Smearing bounds for an electron gas in two bands

Point charges Z fill space on a rigid background of charge density −3/(4πr_s³), with Coulomb forces, in Hartree units. We bound the ground-state energy per particle, ε, at r_s = 0.3, 3, 20 and 60.

Species | Fixed share | Z | Principal masses | Statistics
A | 0.4 | 1 | 1 | Fermi, two flavours
B | 0.6 | 1 | 4, 4, 8 | Fermi, six flavours

Bounds are rounded outwards (lower ones down, upper ones up), and each species' trial energy is rounded up. Gaps come from the printed numbers.

Following Lieb and Narnhofer, smear each charge over a radius R, with a share Q(y) of it within yR. By Newton's theorem that lowers the repulsion, and with the self-energies Z²α/R added the electrostatic energy is positive. Here α = (1 + ∫₀¹Q²/y² dy)/2. The background costs ZβR²/(2r_s³) more, with β = ∫₀¹y² dQ. The best R = r_s∛(Zα/β) bounds the potential energy by −cZ^(5/3)/r_s, where c = (3/2)∛(α²β).

(a) The density ∝ (1 + 2y³)(1 − y²)/y has Q = (70/51)y² − (35/51)y⁴ + (56/51)y⁵ − (40/51)y⁷, so Q²/y² = (4900/2601)y² − (4900/2601)y⁴ + (7840/2601)y⁵ + (1225/2601)y⁶ − (560/153)y⁷ + (3136/2601)y⁸ + (2800/2601)y⁹ − (4480/2601)y¹⁰ + (1600/2601)y¹². Then 2α = 1 + 4900/7803 − 980/2601 + 3920/7803 + 175/2601 − 70/153 + 3136/23409 + 280/2601 − 4480/28611 + 1600/33813 = 5006750/3347487, and β = 35/51 − 70/153 + 40/51 − 280/459 = 185/459. So ∛(α/β) = 1.229 and c ≤ 0.9129.

(b) The density ∝ (1 + 5y³)(1 − y³)/y has Q = (20/27)y² + (32/27)y⁵ − (25/27)y⁸, so Q²/y² = (400/729)y² + (1280/729)y⁵ + (8/243)y⁸ − (1600/729)y¹¹ + (625/729)y¹⁴. Then 2α = 1 + 400/2187 + 640/2187 + 8/2187 − 400/2187 + 125/2187 = 2960/2187, and β = 10/27 + 160/189 − 20/27 = 10/21. So ∛(α/β) = 1.124 and c ≤ 0.9029.

(c) The density ∝ (1 + 3y²)(1 − y²)²/y² has Q = (21/16)y + (7/16)y³ − (21/16)y⁵ + (9/16)y⁷, so Q²/y² = 441/256 + (147/128)y² − (833/256)y⁴ + (21/64)y⁶ + (567/256)y⁸ − (189/128)y¹⁰ + (81/256)y¹². Then 2α = 1 + 441/256 + 49/128 − 833/1280 + 3/64 + 63/256 − 189/1408 + 81/3328 = 1886/715, and β = 7/16 + 21/80 − 15/16 + 7/16 = 1/5. So ∛(α/β) = 1.875 and c ≤ 1.0550.

The uniform ball has α = β = 3/5 and c = 9/10, the best of these. Ideal Fermi seas, with the masses' geometric mean, bound the kinetic energy by (0.4 × 0.59986 + 0.6 × 0.074982)/r_s² = 0.28493/r_s². From above, fermions take the best of a Fermi sea, a polarized one and a polarized determinant of Gaussians on a bcc lattice. The species are either mixed but independent, or apart in neutral domains, and the table has each one's energy per particle.

r_s | 0.3 | 3 | 20 | 60
ε ≥, (a) | 0.122 | −0.2727 | −0.04494 | −0.01514
ε ≥, (b) | 0.156 | −0.2694 | −0.04444 | −0.01497
ε ≥, (c) | −0.351 | −0.3201 | −0.05204 | −0.01751
ε ≥, uniform balls | 0.165 | −0.2684 | −0.04429 | −0.01493
A mixed | 5.540 (sea) | −0.0458 (sea) | −0.02239 (crystal) | −0.00895 (crystal)
B mixed | −0.050 (sea) | −0.1503 (crystal) | −0.03183 (crystal) | −0.01145 (crystal)
ε ≤, mixed | 2.186 | −0.1085 | −0.02805 | −0.01045
A apart | 10.751 (sea) | −0.0299 (sea) | −0.02805 (crystal) | −0.01170 (crystal)
B apart | 0.124 (sea) | −0.1675 (crystal) | −0.03713 (crystal) | −0.01345 (crystal)
ε ≤, apart | 4.375 | −0.1124 | −0.03349 | −0.01275
best gap/(0.9/r_s) | 67% | 52% | 24% | 15%

With each species in its own neutral domain, the kinetic bound becomes 0.50522/r_s², so ε ≥ 2.613 at r_s = 0.3. That exceeds the upper bound, so there they don't separate in that way.